An image state outside a dielectric

The image charge is 0.5, and its plane lies β = 1 behind the wall, so v = 0.125/(z + 1). In atomic units H = −½ d²/dz² + V on the continuum z > 0, with a hard wall at 0 and V = −v. Enclose E, the second level.

Bounds are rounded outwards (lower ones down, upper ones up), and coefficients so as to lower each tangent and raise the parabola. Gaps and percentages come from the printed numbers.

Near 0, v ≈ 0.125 − 0.125z, and far out v ≈ 0.125/z − 0.125/z². Since V ≥ −0.125/z, the Coulomb level with one node, n = 2, gives E ≥ −0.125²/(2·2²) = −1/512. V is convex in 1/z, so it lies above its tangent at z = 33, −0.000109 − 0.1178/z. Hence E ≥ −0.000109 − 0.1178²/(2·2²) ≥ −0.001844. V is concave in z², so it lies below the parabola −0.001868 + 0.00000006314z² that touches at z = 99. Its frequency is ω = √0.00000012628, so E ≤ −0.001868 + 3.5ω ≤ −0.000624.

Some values, each from the unrounded v:
z | z·v | V | tangent | parabola
2 | 0.0833 | −0.0417 | −0.0590 | −0.00187
6 | 0.107 | −0.0179 | −0.0197 | −0.00187
10 | 0.114 | −0.0114 | −0.0119 | −0.00186
30 | 0.121 | −0.00403 | −0.00404 | −0.00181
40 | 0.122 | −0.00305 | −0.00305 | −0.00177
60 | 0.123 | −0.00205 | −0.00207 | −0.00164
80 | 0.123 | −0.00154 | −0.00158 | −0.00146
100 | 0.124 | −0.00124 | −0.00129 | −0.00124
300 | 0.125 | −4.15e-4 | −5.02e-4 | 0.00381

Temple's E ≥ ⟨H⟩ − variance/(ρ − ⟨H⟩) needs a floor ρ under all but two levels. The tangent at z = 74, with n = 3, gives −0.000023 − 0.1217²/(2·3²) ≥ −0.000846. That is used as ρ.

Lehmann's and Ritz's bounds from z (1 + αz)exp(−αz), with a geometric sequence of α chosen afresh in each row. The moments (uncertified) are Ritz's, and the variance is that of the mixture with the highest Temple bound. Gaps are relative to the binding at the best upper bound.
functions | first α | ratio | ⟨z⟩ | ⟨v⟩ | variance | lower | upper | gap/binding | seconds, given the α
2 | 0.039 | 3 | 65.4 | 0.00257 | 4.1e-7 | −0.00216 | −0.00161 | 0.33 | 0.02
3 | 0.039 | 3 | 64.8 | 0.00268 | 5.8e-8 | −0.001705 | −0.001631 | 0.044 | 0.02
4 | 0.05 | 2 | 56.3 | 0.00309 | 2.5e-8 | −0.001700 | −0.001669 | 0.019 | 0.02
6 | 0.05 | 2 | 56.3 | 0.00310 | 9.2e-10 | −0.0016704 | −0.0016693 | 6.6e-4 | 0.03
9 | 0.04 | 1.5 | 55.1 | 0.00315 | 7.9e-10 | −0.00167048 | −0.00167014 | 2.0e-4 | 0.04
13 | 0.05 | 1.3 | 55.2 | 0.00315 | 1.6e-11 | −0.001670264 | −0.001670250 | 8.4e-6 | 0.05
18 | 0.03 | 1.3 | 55.2 | 0.00315 | 6.8e-14 | −0.001670251520 | −0.001670251456 | 3.8e-8 | 0.07

So −0.001670251520 ≤ E ≤ −0.001670251456. Half of the variance comes from z < 3.2 with two functions, and from z < 180 with 18. Relative to the binding energy, the earlier lower bounds fall short of the best upper one by 17% (Coulomb) and 10% (tangent). The state is bound by about 45.4 meV, 2.9 nm above the wall on average.

Varying β:
β | tangent | parabola | lower | upper
0.35 | −0.001913 | −0.000633 | −0.0018244 | −0.0018243
0.7 | −0.001876 | −0.000628 | −0.0017334 | −0.0017332
1 | −0.001844 | −0.000624 | −0.0016703 | −0.0016702
1.4 | −0.001804 | −0.000619 | −0.0015999 | −0.0015998
2.8 | −0.001682 | −0.000603 | −0.0014219 | −0.0014218